A particle in a wavy disc with the harmonics 1 and 3

A hard wall follows (0.6ρ cos t, ρ sin t), with ρ = 1 + 0.15 cos t − 0.05 cos 3t. Bound the lowest eigenvalue λ of the continuum −∇² inside.

Bounds, including those on the sums u and v, are rounded outwards (lower ones down, upper ones up). Percentages come from the printed bounds.

The area is 0.6075π, so Faber–Krahn gives λ ≥ 9.519. In polar coordinates, these two sums solve −∇²ψ = k²ψ exactly, for k = 3.25 and 3.34:

u = J₀(3.25r) + 0.32 J₁(3.25r) cos θ − 0.7 J₂(3.25r) cos 2θ − 0.32 J₃(3.25r) cos 3θ
v = J₀(3.34r) + 0.33 J₁(3.34r) cos θ − 0.61 J₂(3.34r) cos 2θ − 0.32 J₃(3.34r) cos 3θ

Along the part of the wall that symmetry doesn't repeat, with each term rounded to four decimals and left out if that gives zero:

t | r, θ | u on the wall | v on the wall
0° | 0.660, 0.0° | 0.1411 + 0.1802 − 0.2688 − 0.0489 = 0.0036 | 0.1079 + 0.1833 − 0.2415 − 0.0522 = −0.0025
15° | 0.704, 24.1° | 0.0616 + 0.1583 − 0.1924 − 0.0174 = 0.0101 | 0.0276 + 0.1597 − 0.1722 − 0.0185 = −0.0034
30° | 0.815, 43.9° | −0.1191 + 0.1054 − 0.0125 + 0.0520 = 0.0258 | −0.1518 + 0.1034 − 0.0111 + 0.0549 = −0.0046
45° | 0.941, 59.0° | −0.2794 + 0.0521 + 0.1603 + 0.1021 = 0.0351 | −0.3049 + 0.0482 + 0.1393 + 0.1067 = −0.0107
60° | 1.031, 70.9° | −0.3550 + 0.0209 + 0.2608 + 0.0987 = 0.0254 | −0.3717 + 0.0174 + 0.2230 + 0.1022 = −0.0291
75° | 1.051, 80.9° | −0.3670 + 0.0088 + 0.3112 + 0.0553 = 0.0083 | −0.3815 + 0.0070 + 0.2649 + 0.0571 = −0.0525
90° | 1.000, 90.0° | −0.3328 + 0.3368 = 0.0040 | −0.3528 + 0.2898 = −0.0630
105° | 0.906, 99.1° | −0.2404 − 0.0183 + 0.3223 − 0.0440 = 0.0196 | −0.2685 − 0.0173 + 0.2817 − 0.0462 = −0.0503
120° | 0.802, 109.1° | −0.0998 − 0.0491 + 0.2528 − 0.0637 = 0.0402 | −0.1329 − 0.0484 + 0.2241 − 0.0673 = −0.0245
135° | 0.708, 121.0° | 0.0550 − 0.0889 + 0.1364 − 0.0576 = 0.0449 | 0.0210 − 0.0896 + 0.1221 − 0.0613 = −0.0078
150° | 0.627, 136.1° | 0.2014 − 0.1323 − 0.0097 − 0.0288 = 0.0306 | 0.1691 − 0.1352 − 0.0088 − 0.0308 = −0.0057
165° | 0.565, 155.9° | 0.3185 − 0.1700 − 0.1472 + 0.0102 = 0.0115 | 0.2889 − 0.1752 − 0.1332 + 0.0109 = −0.0086
180° | 0.540, 180.0° | 0.3661 − 0.1857 − 0.2067 + 0.0296 = 0.0033 | 0.3379 − 0.1919 − 0.1873 + 0.0318 = −0.0095

A fine grid with a bound on the second derivative proves u ≥ 0.0031 and v ≤ −0.0024 on the whole wall. As v(0) = 1, a nodal domain of v lies inside, so λ ≤ 3.34² = 11.1556. If u were negative somewhere inside, that nodal domain would have the level 3.25², and so by Faber–Krahn an area of at least 0.5475π. For r ≤ 0.25, |Jₘ(x)| ≤ (x/2)ᵐ/m! gives u ≥ J₀(0.8125) − 0.192 > 0. The remaining area 0.545π is too small. So u is positive, and by Barta λ ≥ 3.25² = 10.5625. Linear programs for the coefficients, which must leave a margin for the gaps in the grid, give:

highest order | lower | upper | gap/upper | time
0 | 5.2 | 19.9 | 74% | 0.2 s
1 | 5.7 | 16.0 | 64% | 0.4 s
2 | 9.8 | 12.2 | 20% | 0.4 s
4 | 10.84 | 10.99 | 1.4% | 0.6 s
7 | 10.893 | 10.934 | 0.37% | 0.8 s
11 | 10.9105 | 10.9161 | 0.051% | 1.2 s
17 | 10.9122 | 10.9144 | 0.020% | 1.7 s

The best lower bound, 10.9122, beats Faber–Krahn by 15%.